Band minimum with Rashba spin–orbit coupling and a Zeeman term, in a hexagonal lattice with plane group p31m

A spin-½ particle in the infinite plane has H = p² + 0.8 p₁σy − 0.8 p₂σx + 0.3 σz + V, where p₁ and p₂ are the components of −i∇ along ∇x and across it (on the side of ∇y), and

V = −0.6 C₁
C₁ = sin(3x − 2y) + sin(3x − y) − sin(2x − 3y) − sin(2x + y) − sin(x − 3y) − sin(x + 2y)

The coordinates are the phases bᵢ·r of the cell's reciprocal basis, so ∇² = ∂x² + ∂x∂y + ∂y², with energies in units of ħ²b₁²/2m. Reciprocal vectors G = (h, j) have integer entries, and |G|² = h² + hj + j². Bound its least energy E₁ over all Bloch vectors.

Bounds are rounded outwards (lower ones down, upper ones up), and squared distances are rounded up. Percentages come from the printed numbers.

Term by term V ≥ −(0.6×6) = −3.6, and subdividing the cell proves V ≥ v = −2.64. First bound E₀, the least energy of p² + V, whose eigenfunction is positive and so fully symmetric.

function | t = p² | mean square
f₁ = 1 | 0 | 1
f₂ = cos x + cos y + cos(x − y) | 1 | 3/2
f₃ = cos(2x − y) + cos(x − 2y) + cos(x + y) | 3 | 3/2
f₄ = cos(3x − 2y) + cos(3x − y) + cos(2x − 3y) + cos(2x + y) + cos(x − 3y) + cos(x + 2y) | 7 | 3
f₅ = sin(3x − 2y) + sin(3x − y) − sin(2x − 3y) − sin(2x + y) − sin(x − 3y) − sin(x + 2y) | 7 | 3
f₆ = cos(4x − 2y) + cos(2x − 4y) + cos(2x + 2y) | 12 | 3/2
f₇ = cos 4x + cos 4y + cos(4x − 4y) | 16 | 3/2
f₈ = cos(5x − 4y) + cos(5x − y) + cos(4x − 5y) + cos(4x + y) + cos(x − 5y) + cos(x + 4y) | 21 | 3
f₉ = cos 5x + cos 5y + cos(5x − 5y) | 25 | 3/2
f₁₀ = cos(6x − 3y) + cos(3x − 6y) + cos(3x + 3y) | 27 | 3/2
f₁₁ = cos(6x − 4y) + cos(6x − 2y) + cos(4x − 6y) + cos(4x + 2y) + cos(2x − 6y) + cos(2x + 4y) | 28 | 3

C₁f₁ = f₅
Vf₁ = −0.6 f₅
C₁f₅ = 3 f₁ + f₂ − f₃ − f₄ − f₆ + f₇ + f₈ + f₉ − f₁₀ − (1/2) f₁₁
Vf₅ = −1.8 f₁ − 0.6 f₂ + 0.6 f₃ + 0.6 f₄ + 0.6 f₆ − 0.6 f₇ − 0.6 f₈ − 0.6 f₉ + 0.6 f₁₀ + 0.3 f₁₁

Orthogonal to f₁ and f₅, p² + V ≥ t + v ≥ 1 − 2.64 = −1.64. So E = −1.664 is a lower bound if the Schur complement of p² + V − E on f₁ and f₅ is nonnegative. Each other function lowers that by at most the product of its couplings over t + v − E, which leaves [[a, b], [b, c]], with
a = 1.664
c = 25.992 − 0.54/0.024 − 0.54/2.024 − 1.08/6.024 − 0.54/11.024 − 0.54/15.024 − 1.08/20.024 − 0.54/24.024 − 0.54/26.024 − 0.27/27.024 ≥ 2.8538
b = −1.8
As a > 0 and ac ≥ b², E₀ ≥ −1.664. From above, f₁ + u f₅ has energy (−3.6 u + 21 u²)/(1 + 3 u²), and u = 0.084 gives E₀ ≤ −0.151. More functions give −0.1589 ≤ E₀ ≤ −0.1588.

Without V the least energy is min [p² − √(0.64 p² + 0.09)] = −0.300625, so E₁ ≥ −2.941. Multiplying the minimizing spinor plane wave by that eigenfunction gives E₁ ≤ E₀ − 0.300625 ≤ −0.459. Completing squares, H = (p₁ + 0.4σy)² + (p₂ − 0.4σx)² − 0.32 + 0.3σz + V. A gauge field, even a matrix one, can't bring the kinetic energy below that of the spinor's modulus, so this diamagnetic inequality gives E₁ ≥ E₀ − 0.32 − 0.3 ≥ −0.779. Or give a share s of p² to the spin terms and the rest to V, and add the two parts' least energies. These rows include the best of s = 0.1, 0.2, …, 0.9:

s | spin part ≥ | lattice part ≥ | E₁ ≥
0.2 | −0.829 | −0.202 | −1.031
0.4 | −0.457 | −0.280 | −0.737
0.6 | −0.352 | −0.458 | −0.810

V's symmetries, with the spin turned to match and time reversed for each reflection, leave 1/6 of the zone, a quadrilateral with corners Γ = (0, 0), M = (1/2, 0), M′ = (0, 1/2) and K = (1/3, 1/3). Keep 218 spinor waves, and use H ≥ p² − 0.8 |p| − 2.94 on the rest, with |p| ≥ |G| − max |k|, in a Schur complement at energy 0.4, to get a lower matrix. Cut the domain into cells, and let μ be the lower matrix's least eigenvalue at k, which is at most the lowest band there. For any point c, μ − |k − c|² is concave in k, so its least value at the corners bounds the whole cell. With rounded entries, eight triangles give E₁ ≥ −0.493:

corners | μ there | c | squared distance to c | least difference
Γ, (0, 1/4), (1/12, 1/12) | −0.478, −0.475, −0.478 | (0, 0.12) | 0.015, 0.017, 0.006 | −0.493
Γ, (1/4, 0), (1/12, 1/12) | −0.478, −0.475, −0.478 | (0.12, 0) | 0.015, 0.017, 0.006 | −0.493
(0, 1/4), M′, (1/6, 1/6) | −0.475, −0.446, −0.473 | (0.08, 0.28) | 0.010, 0.038, 0.011 | −0.485
(1/12, 1/12), (0, 1/4), (1/6, 1/6) | −0.478, −0.475, −0.473 | (0.08, 0.15) | 0.005, 0.009, 0.010 | −0.484
(1/12, 1/12), (1/4, 0), (1/6, 1/6) | −0.478, −0.475, −0.473 | (0.15, 0.08) | 0.005, 0.009, 0.010 | −0.484
(1/6, 1/6), M′, K | −0.473, −0.446, −0.430 | (0.13, 0.28) | 0.011, 0.037, 0.056 | −0.486
(1/6, 1/6), M, K | −0.473, −0.446, −0.430 | (0.28, 0.13) | 0.011, 0.037, 0.056 | −0.486
(1/4, 0), M, (1/6, 1/6) | −0.475, −0.446, −0.473 | (0.28, 0.08) | 0.010, 0.038, 0.011 | −0.485

Ritz's value at (3/32, 0), found by the bisection below, gives E₁ ≤ −0.478053. The slack is the distance to the best upper bound, as a share of E₀ − E₁ ≈ 0.319. Now bisect the worst cell repeatedly, each half keeping its parent's bound if that is better. Here the corner values and distances aren't rounded.

method | E₁ ≥ | slack | time
diamagnetic | −0.779 | 94% | –
sharing, s = 0.4 | −0.737 | 81% | –
two triangles | −0.539 | 19% | 0.1 s
eight triangles | −0.493 | 4.7% | 0.7 s
30 triangles | −0.4794 | 0.42% | 3.1 s
120 triangles | −0.47830 | 0.077% | 11 s
500 triangles | −0.478081 | 0.0088% | 41 s

So −0.478081 ≤ E₁ ≤ −0.478053. At Γ the band is at least −0.47794, so the minimum isn't there. The spin terms gain between 1.06 and 1.07 times what they do without V. At other couplings:

spin–orbit terms times | E₀ − E₁ | without V | a near-best k
0.5 | [0.304, 0.305] | 0.300 | (0, 0)
1 | [0.319, 0.320] | 0.301 | (0.09, 0)
1.5 | [0.480, 0.482] | 0.423 | (0.33, 0.33)